The ²K terms of h¹⁹ with Coulomb repulsion in a trap: a test of Hund's first rule by pair counting

19 electrons occupy the 22 states of one l = 5 shell, without spin–orbit coupling. With n_λ the number of pairs of orbital angular momentum λ,
H = 100 n₀ + 45 n₁ + 33 n₂ + 9 n₃ + 3 n₄ − 12 n₅ − 12 n₆ − 21 n₇ − 12 n₈ − 16 n₉ + 29 n₁₀,
scaled and rounded from Coulomb repulsion between nodeless oscillator orbitals, less its monopole part. Bound E, the lowest of the three ²K terms, and compare it with the term that Hund's rules pick.

Bounds are rounded outwards (lower ones down, upper ones up), the certificate's collected terms down, and the distance to Hund's term up. Gaps and percentages come from the printed numbers.

Hund's term ⁴Q occurs once and contains the determinant with m = 5, …, −5 up and m = 5, 4, 3, 2, 1, 0, −1, −2 down. That has n₀ = 8/11, n₁ = 72/11, n₂ = 40/11, n₃ = 168/11, n₄ = 72/11, n₅ = 24, n₆ = 104/11, n₇ ≈ 33.43, n₈ = 136/11, n₉ ≈ 43.75 and n₁₀ = 168/11, so, from the unrounded numbers, E(⁴Q) ≈ −864.62.

Minimizing ⟨H⟩ over mean n_λ ≥ 0, under conditions that every state obeys, bounds E from below. Of the 171 pairs, spin 1/2 makes Y = n₁ + n₃ + n₅ + n₇ + n₉ = S(S + 1)/2 + 3·19·17/8 = 243/2 triplets. L = 7 fixes X = 2 n₁ + 6 n₂ + 12 n₃ + 20 n₄ + 30 n₅ + 42 n₆ + 56 n₇ + 72 n₈ + 90 n₉ + 110 n₁₀ at 56 + 19·17·30 = 9746. So E ≥ −3145.5, at n₆ = 311/15, n₇ = 243/2 and n₈ = 863/30. The squares of the charge and spin multipoles of rank k ≤ 10 can't be negative: G_k = 19 + 2 Σ R_k n_λ ≥ 0 and G′_k = 57 + 2 (Σ_(λ odd) − 3 Σ_(λ even)) R_k n_λ ≥ 0, with the 6j symbol R_k = 11(−1)^λ{5 5 λ; 5 5 k}. The three holes form pairs too. In a channel of w = 2λ + 1 (singlet) or 3(2λ + 1) (triplet) states, reordering the operators counts h_λ = n_λ + w(1 − 2·19/22) ≥ 0 of them, so n₀ ≥ 8/11, n₁ ≥ 72/11, n₂ ≥ 40/11, n₃ ≥ 168/11, n₄ ≥ 72/11, n₅ ≥ 24, n₆ ≥ 104/11, n₇ ≥ 360/11, n₈ ≥ 136/11, n₉ ≥ 456/11 and n₁₀ ≥ 168/11. With v particles unpaired (the seniority), the quasi-spin Casimir gives n₀ = (19 − v)(5 − v)/44. Only v = 3 occurs here, so n₀ = 8/11.

Each step imposes the violated condition that raises the bound most. Only the closest runners-up are named, and bounds come from the unrounded minima.
1. G₂ = 19 + (390 n₀ + 351 n₁ + 277 n₂ + 176 n₃ + 60 n₄ − 55 n₅ − 149 n₆ − 198 n₇ − 174 n₈ − 45 n₉ + 225 n₁₀)/195 is −146 there. Imposing G₂ ≥ 0 gives E ≥ −1704.0, at n₄ ≈ 45.53, n₅ ≈ 37.77, n₆ ≈ 3.97 and n₉ ≈ 83.73. In its place, n₁₀ ≥ 168/11 would give −2458.6, n₃ ≥ 168/11 would give −2680.0 and n₁ ≥ 72/11 would give −2713.5.
2. G₄ = 19 + (234 n₀ + 156 n₁ + 36 n₂ − 69 n₃ − 107 n₄ − 60 n₅ + 36 n₆ + 96 n₇ + 36 n₈ − 108 n₉ + 36 n₁₀)/117 is −118 there. Imposing G₄ ≥ 0 gives E ≥ −1077.7, at n₂ ≈ 32.85, n₃ ≈ 7.91, n₆ ≈ 16.65, n₇ ≈ 43.18 and n₉ ≈ 70.41. In its place, G′₉ (which was −94) would give −1342.4, n₁₀ ≥ 168/11 would give −1361.1 and n₁ ≥ 72/11 would give −1514.2.
3. G₆ = 19 + (13260 n₀ + 3978 n₁ − 5066 n₂ − 5032 n₃ + 2040 n₄ + 5015 n₅ − 1271 n₆ − 4878 n₇ + 4614 n₈ − 1665 n₉ + 225 n₁₀)/6630 is −65 there. Imposing G₆ ≥ 0 gives E ≥ −946.5, at n₃ ≈ 20.26, n₅ ≈ 40.23, n₆ ≈ 23.14, n₇ ≈ 31.35, n₉ ≈ 29.65 and n₁₀ ≈ 26.36. In its place, n₅ ≥ 24 would give −1003.7.
4. Imposing n₀ ≥ 8/11 gives E ≥ −919.7, at n₀ = 8/11, n₃ ≈ 20.17, n₅ = 929/24, n₆ ≈ 23.58, n₇ ≈ 31.02, n₉ ≈ 31.60 and n₁₀ ≈ 25.19. In its place, n₈ ≥ 136/11 would give −938.1.
5. Imposing n₈ ≥ 136/11 gives E ≥ −911.3, at n₀ = 8/11, n₃ ≈ 27.01, n₅ ≈ 32.12, n₆ ≈ 14.51, n₇ ≈ 31.26, n₈ = 136/11, n₉ ≈ 31.10 and n₁₀ ≈ 21.90. In its place, G′₈ (which was −26) would give −916.5.
6. G₉ = 19 − (16796 n₀ − 8398 n₁ − 1938 n₂ + 7752 n₃ − 7752 n₄ + 4845 n₅ − 2109 n₆ + 646 n₇ − 134 n₈ + 17 n₉ − n₁₀)/8398 is −24.5 there. Imposing G₉ ≥ 0 gives E ≥ −909.6, at n₀ = 8/11, n₁ ≈ 9.09, n₃ ≈ 21.13, n₅ ≈ 19.91, n₆ ≈ 24.16, n₇ ≈ 23.50, n₈ = 136/11, n₉ ≈ 47.87 and n₁₀ ≈ 12.25. In its place, n₄ ≥ 72/11 would give −909.7.
7. Imposing n₅ ≥ 24 gives E ≥ −907.9, at n₀ = 8/11, n₁ ≈ 6.96, n₂ ≈ 6.08, n₃ ≈ 16.02, n₅ = 24, n₆ ≈ 18.49, n₇ ≈ 26.27, n₈ = 136/11, n₉ ≈ 48.25 and n₁₀ ≈ 11.84. In its place, G′₃ (which was −32) would give −908.2.
8. Imposing n₁₀ ≥ 168/11 gives E ≥ −907.5, at n₀ = 8/11, n₁ ≈ 5.02, n₂ ≈ 3.28, n₃ ≈ 17.48, n₄ ≈ 6.88, n₅ = 24, n₆ ≈ 10.98, n₇ ≈ 33.32, n₈ = 136/11, n₉ ≈ 41.68 and n₁₀ = 168/11. In its place, n₄ ≥ 72/11 would give −907.5.
9. Imposing n₁ ≥ 72/11 gives E ≥ −901.7, at n₀ = 8/11, n₁ = 72/11, n₂ ≈ 0.798, n₃ ≈ 18.56, n₄ ≈ 5.67, n₅ = 24, n₆ ≈ 14.67, n₇ ≈ 30.29, n₈ = 136/11, n₉ ≈ 42.10 and n₁₀ = 168/11. In its place, n₂ ≥ 40/11 would give −907.4.
10. Imposing n₂ ≥ 40/11 gives E ≥ −885.9, at n₀ = 8/11, n₁ = 72/11, n₂ = 40/11, n₃ ≈ 13.73, n₄ ≈ 4.12, n₅ ≈ 30.04, n₆ ≈ 13.38, n₇ ≈ 28.71, n₈ = 136/11, n₉ ≈ 42.48 and n₁₀ = 168/11. In its place, G′₃ (which was −10) would give −895.3.
11. Imposing n₃ ≥ 168/11 gives E ≥ −874.0, at n₀ = 8/11, n₁ = 72/11, n₂ = 40/11, n₃ = 168/11, n₄ ≈ 3.845, n₅ ≈ 26.968, n₆ ≈ 13.655, n₇ ≈ 30.766, n₈ = 136/11, n₉ ≈ 41.948 and n₁₀ = 168/11. In its place, G₅ (which was −6.1) would give −885.8.
12. Imposing n₄ ≥ 72/11 gives E ≥ −864.4, at n₀ = 8/11, n₁ = 72/11, n₂ = 40/11, n₃ = 168/11, n₄ = 72/11, n₅ = 24, n₆ = 931/88, n₇ ≈ 34.59, n₈ ≈ 12.74, n₉ ≈ 41.09 and n₁₀ = 168/11. In its place, G₅ (which was −3.3) would give −869.1.
13. Imposing n₉ ≥ 456/11 gives E ≥ −862.3, at n₀ = 8/11, n₁ = 72/11, n₂ = 40/11, n₃ = 168/11, n₄ = 72/11, n₅ = 625/26, n₆ = 241/22, n₇ ≈ 34.19, n₈ = 136/11, n₉ = 456/11 and n₁₀ = 168/11.
Now all 31 hold. For a certificate, subtract the conditions with rounded multipliers, collect terms, and give all 171 pairs the lowest coefficient:
H ≥ H − 97.462 h₀ − 10.385 h₈ − 64.538 h₁₀ − 47.308 h₁ − 32.538 h₂ − 14.769 h₃ − 7.3846 h₄ − 16.769 h₉ + 4.1538 (Y − 243/2) + 0.34615 (X − 9746)
≥ −1296.2934 + 2.5380 n₀ + 2.5381 n₁ + 2.5389 n₂ + 2.5386 n₃ + 2.5384 n₄ + 2.5383 n₅ + 2.5383 n₆ + 2.5382 n₇ + 2.5378 n₈ + 2.5383 n₉ + 2.5385 n₁₀
≥ −1296.2934 + 171·2.5378 ≥ −862.4. The unrounded certificate, which isn't printed, proves the stronger −862.3.

The best ²K vector in 20 determinants, with n_λ ≈ 0.73, 6.55, 3.64, 15.34, 6.71, 24.47, 10.33, 33.56, 12.81, 41.58, 15.28, gives E ≤ −852.7. Its excess of 9.7 over −862.4 comes from the certificate's terms (multiplier times value in the unrounded state), led by 10.385·0.451 for h₈ (48%), 16.769·0.130 for h₉ (22%), 7.3846·0.165 for h₄ (13%), 14.769·0.0699 for h₃ (11%) and 32.538·0.00704 for h₂ (2%). The linear program (10 ms) leaves a gap of 80% of 12.0, that vector's distance to ⁴Q. For O cubic in the fermion operators, O†O + OO† ≥ 0 has no three-body part. These T1 and T2 conditions (0.2 s) raise the bound to −860.3 (gap 63%).
So 4.3 ≤ E − E(⁴Q) ≤ 12.0, with the lower bound from the run with T1 and T2, whose own certificate isn't printed. The ²K terms obey Hund's first rule, as is proved from step 12 on.

Lower and upper bounds on the lowest term of each of these types, measured from ⁴Q:
term | how many | linear program | + T1, T2 | at most
²F | 2 | 19.6 | 19.6 | 42.9
²G | 3 | 14.8 | 14.8 | 23.6
²H | 4 | 11.3 | 11.3 | 20.1
²I | 3 | 7.2 | 7.2 | 38.7
²K | 3 | 2.3 | 4.3 | 12.0
²L | 3 | 2.0 | 3.2 | 8.8
²M | 2 | 2.0 | 2.7 | 20.0
²N | 2 | 3.1 | 3.2 | 7.9
²O | 2 | 6.4 | 6.4 | 9.0